Ground-state energy of soft matter in 4 dimensions with the contact repulsion max(0, 1 − r/1.7)^(3/2)

Identical classical particles lie in 4 dimensions at mean density 1, with the pair energy v(r) = max(0, 1 − r/1.7)^(3/2). They may coincide. Bound e₀, the infimum of the energy per particle e over all periodic configurations, with any cell and any number of particles in it.

Bounds are rounded outwards (lower ones down, upper ones up). Unless stated otherwise, gaps come from the printed bounds, and shares of the gap are rounded so that they add up.

Poisson summation gives, for any smooth and rapidly falling radial h,
e = [ĥ(0) − h(0)]/2 + ½ Σ n (v − h)(r) + ½ Σ m ĥ(k),
where n is the mean number of partners at distance r, m ≥ 0 is the Bragg intensity at |k| > 0 (1 for each reciprocal vector of a lattice), and transforms use exp(−2πik·x). The first term is Cohn and Kumar's bound if h ≤ v and ĥ ≥ 0. Numerically v̂(0) = 4.568, and v̂ dips to −0.033 at k = 0.82, so h = v isn't allowed. The D₄ crystal has its first Bragg shell at 1.189, and putting that at the dip would take (1.189/0.82)⁴ = 4.4 particles per site.

The best trial crystal from a wider scan, and four of its rivals, with each pair on a site costing v(0) = 1. Both v and e use the unrounded r, and e covers all shells, with the tail bounded.
crystal | per site | first three r (n) on other sites | v(r) | e, at most
D₄ | 4 | 1.682 (96), 2.378 (96), 2.913 (384) | 0.00111, 0, 0 | 1.554
A₄ | 4 | 1.636 (80), 2.313 (120), 2.833 (240) | 0.00739, 0, 0 | 1.796
D₄ | 3 | 1.565 (72), 2.213 (72), 2.711 (288) | 0.0224, 0, 0 | 1.805
ℤ⁴ | 2 | 1.189 (16), 1.682 (48), 2.06 (64) | 0.165, 0.00111, 0 | 1.845
ℤ⁴ | 1 | 1 (8), 1.414 (24), 1.732 (32) | 0.264, 0.0689, 0 | 1.885

A certificate of degree 3. With x = 0.5πr² and y = πk²/0.5, the transform takes x, x², x³ times e⁻ˣ to 2 − y, 6 − 6y + y², 24 − 36y + 12y² − y³ times 0.5^(−2) e⁻ʸ. So
h = (0.84 + 0.0261x + 0.157x² − 0.0453x³) e⁻ˣ has
ĥ = 0.5^(−2) (0.747 + 0.6627y − 0.3866y² + 0.0453y³) e⁻ʸ.
Interval arithmetic proves h ≤ v and ĥ ≥ 0. It's nearly tight at r = 0.45 (v = 0.6305, h = 0.6277), r = 1.69 (v = 0.0004512, h = 0.0002992) and k = 0.88 (ĥ = 0.0011). With ĥ(0) = 2.9880 it gives e₀ ≥ 1.07.

Higher degrees, verified in the same way, with the best of five widths. Gaps are relative to the correlation energy, 0.730, by which the upper bound undercuts the 2.284 of uncorrelated particles. The shells (uncertified) are the first with a weight over 0.001 in the relaxed optimum, the cheapest n, m ≥ 0 that obey Poisson's formula to that degree. No configuration need have them.
degree | x/πr² | r (n) | k (m) | lower bound | gap | seconds (for that width)
3 | 0.5 | 0.452 (3.38), 1.687 (105) | 0.878 (20.6) | 1.096 | 63% | 0.05
7 | 0.5 | 0.382 (3.48), 1.687 (98.6), 2.638 (321) | 0.847 (20.4), 1.506 (93.6) | 1.220 | 46% | 0.06
15 | 0.8 | 0.327 (3.36), 1.687 (98.1), 2.524 (175) | 0.846 (21.6), 1.394 (55.4) | 1.250 | 42% | 0.1
27 | 1.2 | 0.337 (3.4), 1.687 (97.4), 2.452 (103) | 0.844 (21.3), 1.392 (52.6) | 1.254 | 41% | 0.1
41 | 1.2 | 0.271 (0.071), 0.34 (3.34), 1.687 (97.3) | 0.844 (21.2), 1.392 (52.2) | 1.254 | 41% | 0.2
So 1.254 ≤ e₀ ≤ 1.554.

The gap, from unrounded values, shell by shell in the best trial state:
shell | n or m | share of gap
r = 0 | 3 | 37.7%
r = 1.682 | 96 | 0.4%
r = 2.378 | 96 | 0.7%
k = 0.841 | 24 | 0.1%
k = 1.189 | 24 | 29.2%
k = 1.456 | 96 | 2.6%
Farther shells supply 29.3%.

The last h also proves e₀ ≥ 1.717ρ − 0.463 at every density ρ. If no two particles are closer than r₀, h ≤ v is only needed beyond it, and degree 41 gives no gain for r₀ = 0.3, e ≥ 1.403 for r₀ = 0.5 and e ≥ 1.534 for r₀ = 0.7. That isn't enough to prove that particles must cluster.